Branching on symmetry in a 2-RDM bound: 4 electrons in 4 orbitals of germylene

Germylene (GeH₂, SMILES [GeH2]). Bond lengths in Å: Ge–H3 1.61. We keep 4 electrons in 4 localized RHF/def2-SVP orbitals, and freeze the other 30. Filled in the mean field: 1 = σ(Ge–H3), 2 = sp(Ge). Empty: 3 = p(Ge), 4 = σ*(Ge–H3).

H = Σ h_pq E_pq + ½ Σ (pq|rs)(E_pq E_rs − δ_qr E_ps), where E_pq = a_p†a_q + b_p†b_q, and a and b annihilate up and down electrons. Our bounds are for this finite model, defined by these rounded integrals, with h_pq = h_qp, (pq|rs) = (qp|rs) = (rs|pq) and all others zero. All energies are in millihartree.
h11 = −1590, h22 = −1419, h33 = −1192, h44 = −1049, h12 = −133, h14 = 8, h24 = −94
(11|11) = 546, (11|22) = 276, (11|33) = 297, (11|44) = 458, (22|22) = 435, (22|33) = 352, (22|44) = 314, (33|33) = 362, (33|44) = 308, (44|44) = 431
(12|12) = 13, (13|13) = 16, (14|14) = 114, (23|23) = 66, (24|24) = 41, (34|34) = 19
(11|12) = 24, (11|14) = −94, (11|24) = 59, (22|12) = 5, (22|14) = 53, (22|24) = −13, (33|12) = 14, (33|14) = 40, (33|24) = 13, (44|12) = 13, (44|14) = −65, (44|24) = 35
(12|14) = 11, (12|24) = 20, (13|23) = 14, (13|34) = 15, (14|24) = −11, (23|34) = 15

We want a narrow window on the energy E of the lowest singlet. Does symmetry help more than further positivity conditions? The variational 2-RDM (two-electron reduced density matrix) lower bound, or bootstrap, is a semidefinite program. Its unknowns are the one- and two-body moments (expectation values), and it minimizes ⟨H⟩ under conditions that the true state meets. The moments that it finds, the minimizer, need not be those of any state. They can be taken real, and averaged over spin rotations and the changes of orbitals' signs that leave H unchanged. We start with the sum rules ⟨N⟩ = 4, ⟨E_pq N⟩ = 4⟨E_pq⟩ and ⟨S²⟩ = 0, and with ⟨O†O⟩ ≥ 0 for every O that removes two electrons (the P condition), adds two (Q) or moves one (G). Our plan from the start is to branch on a symmetry. In the first step we compare that with some cheap conditions, and then we set a target for the gap. At each later step we try further conditions, going on to larger ones, up to a limit, if none gains much. We shortlist them by their results, and from that list keep the cheapest that meets the target, or else the cheapest that gains at least three quarters as much as the best.

For orbital 1, say, α1 = a1†a1, β1 = b1†b1, α1′ = 1 − α1, n1 = E11, m1 = 2 − n1, S1 is its spin, and z1, s1 and d1 project on zero, single and double occupation. A configuration lists the number of electrons in each orbital. The upper bound comes from a trial state, here the lowest singlet eigenvector, at −3982.868. Its main configurations, with their weights rounded down, are 2200 96.6%, 2020 1.8%, 0202 1.1%, 1102 0.12%, 2002 0.10%, 0022 0.02%. Numbers are computed in floating point unless they are called proved. Proved bounds are rounded outwards. Unproved energies and gains can be off by 1 in their last digit, as we round them so that they add up. Working uses the printed numbers, an expectation value given without working uses the unrounded moments, and a 0 may be a small number rounded.

Step 1. P, Q and G give −3984.172, which leaves a gap of 1.304. We show a few of the moments, rounded, in units of 10⁻⁴. We mostly pick ones that differ a lot from the trial state's, or that a test below depends on.
moment | meaning | trial state | minimizer
m1m2 | holes in σ(Ge–H3) times holes in sp(Ge) | 24 | 258
m1n3 | holes in σ(Ge–H3) times electrons in p(Ge) | 21 | 253
m2n3 | holes in sp(Ge) times electrons in p(Ge) | 768 | 882
m2n4 | holes in sp(Ge) times electrons in σ*(Ge–H3) | 79 | 284
n3n4 | electrons in p(Ge) times electrons in σ*(Ge–H3) | 12 | 245
E41² | a pair from σ(Ge–H3) to σ*(Ge–H3) | −2164 | −2270
E42² | a pair from sp(Ge) to σ*(Ge–H3) | −632 | −795
Against the trial state, the minimizer changes the terms of H that move no electrons by +2.01. Among the others, it saves most on moving a pair from σ(Ge–H3) to σ*(Ge–H3) (−1.20), then a pair from sp(Ge) to σ*(Ge–H3) (−0.67), then an electron from sp(Ge) to σ*(Ge–H3) (−0.48).
With K = n3 + n4 electrons excited, ⟨K(K − 1)⟩/⟨K⟩ would be 1 for double excitations alone. It is 1.03 in the trial state and 1.63 in the minimizer, whose excitations come in larger bunches.

To find the numbered tests, we scan thousands of simple inequalities at the minimizer, and pick a few that it breaks, favouring short ones with a large estimated gain. For contrast, we sometimes add one that it meets.

Erdahl's T2 condition is ⟨O†O + OO†⟩ ≥ 0 for any sum O of products of a creator followed by two annihilators. The three-body terms cancel.
(1) This tests the amplitude for moving a pair from σ(Ge–H3) to sp(Ge) with the T2 operators u = b1†a2a3, v = b2†a1a3 and w = b3†a1a4, writing (u,v) for ⟨u†v + vu†⟩.
(u,u) = ⟨β1′α2α3 + β1α2′α3′⟩ = ⟨½ m2 − ¼ m1m2 + ¼ m1n3 − ¼ m2n3 + ⅓ S1·S2 + ⅓ S1·S3 + ⅓ S2·S3⟩ = ½(464) − ¼(258) + ¼(253) − ¼(882) + ⅓(−11) + ⅓(−2) + ⅓(−4) ≈ 4.6
(v,v) = ⟨α1β2′α3 + α1′β2α3′⟩ = ⟨½ m1 − ¼ m1m2 − ¼ m1n3 + ¼ m2n3 + ⅓ S1·S2 + ⅓ S1·S3 + ⅓ S2·S3⟩ = ½(293) − ¼(258) − ¼(253) + ¼(882) + ⅓(−11) + ⅓(−2) + ⅓(−4) ≈ 234
(w,w) = ⟨α1β3′α4 + α1′β3α4′⟩ = ⟨½ n4 + ¼ m1n3 − ¼ m1n4 − ¼ n3n4 + ⅓ S1·S3 + ⅓ S1·S4 + ⅓ S3·S4⟩ = ½(307) + ¼(253) − ¼(573) − ¼(245) + ⅓(−2) + ⅓(0) + ⅓(−1) = 11.25
(u,v) = ⟨−a2†b2†b1a1⟩ = ⟨−½ E21²⟩ = −½(163) = −81.5
(u,w) = 0
(v,w) = ⟨−a3†b3†b2a4⟩ = ⟨−½ E32E34⟩ = −½(−67) = 33.5
For O = 4u + v − w, (O,O) = 16(4.6) + 234 + 11.25 + 8(−81.5) − 8(0) − 2(33.5) ≈ −400, which is impossible. The trial state gives 65.

Braces limit O to some orbitals. Doublet or quartet limits O to that spin. We can ask that a few orbitals have a positive reduced density matrix, with only the electron numbers and spins that the other orbitals can complete. Its higher moments are new unknowns, shared with any other condition on those orbitals.
A condition's cost is its number of Lagrange multipliers: one for an equation or inequality, and r(r + 1)/2 for each spin block with r rows, which makes 424 for P, Q and G. Its least eigenvalue is that of its matrix at the current minimizer, in the moments' units, with a row for each distinct product of operators. Its gain is the rise in the bound when we add it and solve again. A density matrix has a row for each allowed state. Higher moments are chosen to make the least eigenvalue as large as possible, even where kept conditions share them.
To search for good orbitals for a type of condition, we estimate the gains of many choices, solve with up to three of the most promising, and list the best. Other candidates may just take the orbitals of a numbered test. In all we solve with 7 conditions, and list 3.
condition | cost | least eigenvalue | gain
quartet T2 on {2,4} | 3 | −8.2 | 0.088
(1) with any coefficients | 6 | −24 | 0.497
density matrix of {2,4} | 15 | −2.4 | 0.098

Now consider symmetry. Every term of H changes the number of electrons in {3} by an even amount, so an eigenstate can be taken to have a definite parity there, which is that of the number of singly occupied orbitals.
{3} is even in the trial state, which requires −s3 = 0. The minimizer has ⟨−s3⟩ = −9, which shows that it mixes in the other parity.

We can add the density matrix of such a set with both parities, or branch: solve once with only its even states and once with only its odd ones, and take the lower of the two bounds.
orbitals | both parities | even | odd | gain
{3} | −3984.172 | −3983.979 | −3853.251 | 0.193
As planned, we branch on {3}, which gains less than the best of the conditions above, even though we put a low cap on their cost. Adding all of T1 instead, as defined below, would gain 1.274 at a cost of 220. The odd branch is already above the trial state, so only the even one needs more work, and its gap is 1.111. We set a target of 0.1. From now on, a density matrix keeps only the states that can occur in that branch.

Step 2.
moment | meaning | trial state | minimizer
m1m2 | holes in σ(Ge–H3) times holes in sp(Ge) | 24 | 257
m2n3 | holes in sp(Ge) times electrons in p(Ge) | 768 | 858
n3n4 | electrons in p(Ge) times electrons in σ*(Ge–H3) | 12 | 244
E41² | a pair from σ(Ge–H3) to σ*(Ge–H3) | −2164 | −2255
E42² | a pair from sp(Ge) to σ*(Ge–H3) | −632 | −766
⟨K(K − 1)⟩/⟨K⟩ is 1.66, against 1.03 in the trial state.

T1 is like T2, but for products of three annihilators. The negative eigenvalues of the whole T1 matrix, over spin orbitals, add up to −275 in those units, with most weight on products of the orbitals 223 (16%), 114 (15%), 233 (14%) and 144 (14%). Those of T2 add up to −1709, led by 2†14 (10%), 3†14 (10%), 1†23 (9%) and 4†23 (9%).

(2) This tests the amplitude for moving a pair from σ(Ge–H3) to sp(Ge) with the T2 operators u = E13a2, v = E12a3 and w = E23a1.
(u,u) = ⟨m2 − ½ m1m2 + ½ m1n3 − ½ m2n3 − 2 S1·S3⟩ = 16
(v,v) = ⟨m2 − ½ m1m2 + ½ m1n3 − ½ m2n3 − 2 S1·S2⟩ = 35
(w,w) = ⟨m1 − ½ m1m2 − ½ m1n3 + ½ m2n3 − 2 S2·S3⟩ = 461
(u,v) = ⟨−½ m2 + ¼ m1m2 − ¼ m1n3 + ¼ m2n3 + S1·S2 + S1·S3 − S2·S3⟩ = −18
(u,w) = ⟨−½ E21²⟩ = −80
(v,w) = ⟨−½ E21²⟩ = −80
For O = 5u + 4v + w, (O,O) = 25(16) + 16(35) + 461 + 40(−18) + 10(−80) + 8(−80) = −739, which is impossible. The trial state gives 240. Mixing in 739/979 ≈ 75% of the trial state would repair it, so alone it can close at most that much of the gap.

(3) An orbital that is empty or doubly occupied acts as a spin ½ (Anderson's pseudospin), which adding a pair flips. W = ¼[(n1 − 1)(n2 − 1) + (E12² + E21²)] is a product of the pseudospins of σ(Ge–H3) and sp(Ge). It is ¼ or −¾ if neither is singly occupied, and otherwise 0. So W ≤ ¼(1 − s1).
⟨¼(1 − s1) − W⟩ = ⟨¼ m2 + ½ z1 − ¼ m1m2 − ½ E21²⟩ = ¼(448) + ½(136) − ¼(257) − ½(161) ≈ 35, so it holds. The trial state gives 104.

Three sets in braces give the orbitals for each of O's three factors.
We solve with 10 conditions, and list 6.
condition | cost | least eigenvalue | gain
(2) alone | 1 | – | 0.360
quartet T2 on {1,2} | 3 | 0.33 | 0.000
(1) with any coefficients | 6 | −24 | 0.573
(2) with any coefficients | 6 | −20 | 0.390
T2 on {2,4}†{1}{4} | 13 | −9.2 | 0.162
T1 on {4}{1,2}{1,2,4} | 22 | −22 | 0.588
We keep (1) with any coefficients, and the gap falls to 0.538.

Step 3. The unit is now 10⁻⁵.
moment | meaning | trial state | minimizer
d4 | σ*(Ge–H3) doubly occupied | 1416 | 1465
m1m2 | holes in σ(Ge–H3) times holes in sp(Ge) | 241 | 2101
n3n4 | electrons in p(Ge) times electrons in σ*(Ge–H3) | 115 | 1943
E41² | a pair from σ(Ge–H3) to σ*(Ge–H3) | −21645 | −22063
E42² | a pair from sp(Ge) to σ*(Ge–H3) | −6320 | −7450
⟨K(K − 1)⟩/⟨K⟩ is 1.54, against 1.03 in the trial state.

The negative eigenvalues of T1 add up to −1281, led by 114 (21%), 223 (16%), 224 (12%) and 124 (12%). Those of T2 add up to −8258, led by 1†23 (12%), 2†14 (8%), 4†14 (7%) and 3†14 (7%).

(4) This tests the amplitude for moving an electron from sp(Ge) to σ*(Ge–H3) with the T2 operators u = E43a4, v = n4a3, w = E34a1 and x = E43a2.
(u,u) = ⟨n4 − d4 − 2 S3·S4⟩ = 1490
(v,v) = ⟨n4 + 2 d4⟩ = 5885
(w,w) = ⟨n4 + ½ m1n3 − ½ m1n4 − ½ n3n4 − 2 S3·S4⟩ = 348
(x,x) = ⟨n3 − ½ m2n3 + ½ m2n4 − ½ n3n4 − 2 S3·S4⟩ = 335
(u,v) = ⟨−½ n4 − d4⟩ = −2943
(u,w) = ⟨−½ E31E34⟩ = 103
(u,x) = ⟨−½ E42n4 + ½ E42n3⟩ = 164
(v,w) = ⟨−½ E31E34⟩ = 103
(v,x) = ⟨−½ E42n4 + ½ E32E43⟩ = 6
(w,x) = 0
For O = 4u + 2v − w − x, (O,O) = 16(1490) + 4(5885) + 348 + 335 + 16(−2943) − 8(103) − 8(164) − 4(103) − 4(6) + 2(0) = −1597, which is impossible. The trial state gives 577. So alone it can close at most 1597/2174 ≈ 73% of the gap.

(5) Let T = S1 + S2 + S3, the spin of σ(Ge–H3), sp(Ge) and p(Ge), and X = s2 − s1 − s3. If just 2 is singly occupied, X = 1 and a spin is left over, so T² ≥ ¾. Otherwise X ≤ 0. So T² ≥ ¾X.
⟨T² − ¾X⟩ = ⟨(3/2) s1 + (3/2) s3 + 2 S1·S2 + 2 S1·S3 + 2 S2·S3⟩ = (3/2)(162) + (3/2)(0) + 2(−118) + 2(0) + 2(0) = 7, so it holds. The trial state gives 11.4.

We solve with 12 conditions, and list 7.
condition | cost | least eigenvalue | gain
(5) alone | 1 | – | 0.000
(4) alone | 1 | – | 0.055
quartet T2 on {1,2} | 3 | 1.8 | 0.000
(4) with any coefficients | 10 | −83 | 0.074
T1 on {3}{2,4}{2,4} | 11 | −145 | 0.138
density matrix of {1,4} | 14 | −0.41 | 0.000
T1 on {4}{1,2}{1,2,4} | 22 | −98 | 0.091
We keep T1 on {3}{2,4}{2,4}, and the gap falls to 0.400.

Step 4. The unit is now 10⁻⁴.
moment | meaning | trial state | minimizer
m1m2 | holes in σ(Ge–H3) times holes in sp(Ge) | 24 | 279
m1n3 | holes in σ(Ge–H3) times electrons in p(Ge) | 21 | 275
n3n4 | electrons in p(Ge) times electrons in σ*(Ge–H3) | 12 | 270
E31² | a pair from σ(Ge–H3) to p(Ge) | −315 | −175
E31E32 | electrons from σ(Ge–H3) to p(Ge) and from sp(Ge) to p(Ge) | −8 | −151
Against the trial state, the minimizer changes the terms of H that move no electrons by +0.33. Among the others, it saves most on moving two electrons from σ(Ge–H3) and sp(Ge) to p(Ge) (−0.40), then a pair from σ(Ge–H3) to σ*(Ge–H3) (−0.32), then a pair from sp(Ge) to p(Ge) (−0.24).
⟨K(K − 1)⟩/⟨K⟩ is 1.76, against 1.03 in the trial state.

The negative eigenvalues of T1 add up to −142, led by 224 (24%), 114 (18%), 133 (13%) and 233 (12%). Those of T2 add up to −1143, led by 2†13 (12%), 1†23 (8%), 4†14 (7%) and 3†24 (6%).

(6) This tests the amplitude for moving a pair from sp(Ge) to p(Ge) with the T2 operators u = E13a2, v = E23a1, w = E12a3 and x = E32a1.
(u,u) = ⟨m2 − ½ m1m2 + ½ m1n3 − ½ m2n3 − 2 S1·S3⟩ = 30
(v,v) = ⟨m1 − ½ m1m2 − ½ m1n3 + ½ m2n3 − 2 S2·S3⟩ = 394
(w,w) = ⟨m2 − ½ m1m2 + ½ m1n3 − ½ m2n3 − 2 S1·S2⟩ = 44
(x,x) = ⟨2 − m1 − m2 − n3 + ½ m1m2 + ½ m1n3 + ½ m2n3 − 2 S2·S3⟩ = 19571
(u,v) = ⟨−½ E21²⟩ = −46
(u,w) = ⟨−½ m2 + ¼ m1m2 − ¼ m1n3 + ¼ m2n3 + S1·S2 + S1·S3 − S2·S3⟩ = −22
(u,x) = ⟨−½ E31²⟩ = 88
(v,w) = ⟨−½ E21²⟩ = −46
(v,x) = ⟨E32²⟩ = −2775
(w,x) = ⟨−½ E31²⟩ = 88
For O = 8u + 8v + 6w + x, (O,O) = 64(30) + 64(394) + 36(44) + 19571 + 128(−46) + 96(−22) + 16(88) + 96(−46) + 16(−2775) + 12(88) = −6061, which is impossible. The trial state gives 8484. So alone it can close at most 6061/14545 ≈ 42% of the gap.

We solve with 19 conditions, and list 9.
condition | cost | least eigenvalue | gain
(6) alone | 1 | – | 0.020
quartet T2 on {1,4} | 3 | −0.21 | 0.001
T1 on {1}{4}{1,2} | 7 | −2.1 | 0.001
(6) with any coefficients | 10 | −40 | 0.085
T2 on {1}†{3}{1,2} | 13 | −1.5 | 0.001
T1 on {4}{1,2}{1,2,4} | 22 | −5.2 | 0.015
T1 on {1,2,4} | 37 | −5.4 | 0.024
density matrix of {1,2,4} | 42 | −22 | 0.359
quartet T2 on {1,2,3} | 45 | −30 | 0.161
We keep the density matrix of {1,2,4}, and the gap falls to 0.041.

T2′ extends T2 by letting each of its two squares add its own single annihilators, on any of the same orbitals, to O.
That meets the target. Without branching, the same additions and the density matrix of {3} with both parities would leave 0.041. For comparison, the even branch would leave 0.030 with all of T1 at a cost of 220, or 0.000 with all of T2′ at a cost of 2928.

For the conditions that we kept, the Lagrange multipliers write H as a constant plus terms with nonnegative expectation values (a sum-of-squares certificate, too long to print). Rounding them and the trial state, checking in exact arithmetic and rounding the result outwards proves that the odd branch is at least −3853.251, and that −3982.910 ≤ E ≤ −3982.867.
Evaluating the certificate in the trial state shows where the remaining gap is, rounded so as to add up: 0.007 in P, 0.005 in Q, 0.022 in G, 0.002 in T1 on {3}{2,4}{2,4} and 0.005 in the density matrix of {1,2,4}. The other conditions have under 0.001 each.